A particle in a polyiamond of 23 triangles

·· ·· ▼A ▲B ·· ▲C ·· ··
·· ▼D ▲E ▼F ▲G ▼H ▲I ··
▼J ▲K ▼L ▲M ▼N ▲O ▼P ▲Q
·· ·· ▲R ▼S ▲T ▼U ▲V ▼W

These equilateral triangles of side 1 are joined along their common edges. Bound the lowest eigenvalue λ₁ of the continuum −∇² with hard walls. Then enclose the next levels.

Bounds are rounded outwards (lower ones down, upper ones up), and the tabulated levels μ are rounded down. Gaps and ratios come from the printed bounds.

The area is 23√3/4, so Faber–Krahn gives λ₁ ≥ 1.824. Along the three lattice directions, chord lengths ℓ are at most (4, 4, 4) in N; (4, 4, 3) in G, M and O; (4, 3, 3) in F, H, L, P, S and U. Each chord costs at least π²/ℓ², |∇ψ|² is 2/3 of the three squared derivatives' sum, and no triangle, listed or not, has a smaller Σ1/ℓ² than the first, so λ₁ ≥ (2π²/3)(1/16 + 1/16 + 1/16) ≥ 1.233.

Crouzeix–Raviart functions are linear on each triangle and match only at edge midpoints. Their lowest level μ obeys μu = 16u − 4s, where s sums u over the other edges of an edge's two triangles. By Collatz–Wielandt, the largest s/u for any positive u on the 26 inner edges bounds μ from below:

edge | u | s | s/u ≤
AB | 13 | 45 | 3.462
BF | 45 | 13 + 64 + 79 = 156 | 3.467
CH | 32 | 71 + 41 = 112 | 3.500
DE | 37 | 64 + 64 = 128 | 3.460
EF | 64 | 45 + 37 + 64 + 79 = 225 | 3.516
EL | 64 | 37 + 64 + 45 + 79 = 225 | 3.516
FG | 79 | 45 + 64 + 71 + 97 = 277 | 3.507
GH | 71 | 32 + 79 + 97 + 41 = 249 | 3.508
GN | 97 | 79 + 71 + 97 + 94 = 341 | 3.516
HI | 41 | 32 + 71 + 41 = 144 | 3.513
IP | 41 | 41 + 68 + 35 = 144 | 3.513
JK | 13 | 45 | 3.462
KL | 45 | 64 + 13 + 79 = 156 | 3.467
LM | 79 | 64 + 45 + 97 + 71 = 277 | 3.507
MN | 97 | 97 + 79 + 71 + 94 = 341 | 3.516
MS | 71 | 79 + 97 + 32 + 41 = 249 | 3.508
NO | 94 | 97 + 97 + 68 + 68 = 330 | 3.511
OP | 68 | 41 + 94 + 68 + 35 = 238 | 3.500
OU | 68 | 94 + 68 + 41 + 35 = 238 | 3.500
PQ | 35 | 41 + 68 + 14 = 123 | 3.515
QW | 14 | 35 + 14 = 49 | 3.500
RS | 32 | 71 + 41 = 112 | 3.500
ST | 41 | 71 + 32 + 41 = 144 | 3.513
TU | 41 | 68 + 41 + 35 = 144 | 3.513
UV | 35 | 68 + 41 + 14 = 123 | 3.515
VW | 14 | 14 + 35 = 49 | 3.500

So μ ≥ 16 − 4×225/64 = 31/16, from EF and EL. Liu's bound 1/λ₁ ≤ 1/μ + (0.1893h)² allows for what such functions miss on triangles of side h. With h = 1 it gives λ₁ ≥ 1.811. From above, take a continuous piecewise linear ψ with these values on the lattice with h = 1/2, where dots lie on the wall:

         ·   ·   ·       ·
           ·   1   ·   ·   ·
     ·   ·   ·   4   ·   4   ·
       ·   3   8  11  11   8   ·
 ·   ·   ·   8  15  18  16  10   ·
   ·   1   4  11  18  20  16   8   ·
     ·   ·   ·  11  16  16  12   5   ·
           ·   4   8  10   8   5   ·
         ·   ·   ·   ·   ·   ·   ·

With Σψ² = 3634 and Σψψ′ = 9213 over neighbouring pairs, λ₁ ≤ 32(10902 − 9213)/(10902 + 9213) ≤ 2.687. On finer meshes, the same two methods give:

h | edges | μ | lower | upper | gap/upper | time
1/2 | 121 | 2.24949 | 2.205 | 2.679 | 18% | 8 ms
1/4 | 518 | 2.3576 | 2.345 | 2.520 | 6.9% | 10 ms
1/8 | 2140 | 2.4005 | 2.397 | 2.466 | 2.8% | 40 ms
1/16 | 8696 | 2.418 | 2.417 | 2.445 | 1.1% | 0.5 s (also bounding λ₂ to λ₉)

The finest mesh also proves λ₂ ≥ ρ = 5.23. For a normalized trial state u of energy Λ < ρ and a field σ with div σ = −Λu, let η² = ∫|σ − ∇u|². Lehmann–Goerisch gives 1/λ₁ ≤ 1/Λ + ρη²/(Λ²(ρ − Λ)).

degree | triangles | η² | lower | upper Λ | gap/upper | time
2 | 92 | 0.0497 | 2.375 | 2.466 | 3.7% | 10 ms
4 | 92 | 0.0134 | 2.414 | 2.4393 | 1.0% | 10 ms
2 | 188, graded | 0.0070 | 2.424 | 2.438 | 0.57% | 10 ms
4 | 284, graded | 6.2×10⁻⁵ | 2.43093 | 2.431055 | 0.0051% | 30 ms

With λ₆ ≥ 12.9 and five trial states of degree 4, the matrix form of the same bound gives:

level | Liu, h = 1/16 | lower | upper | upper over λ₁'s
2 | 5.234 | 5.26397 | 5.26443 | 2.17
3 | 6.767 | 6.80765 | 6.80837 | 2.80
4 | 8.695 | 8.73790 | 8.73884 | 3.59
5 | 11.16 | 11.2537 | 11.2599 | 4.63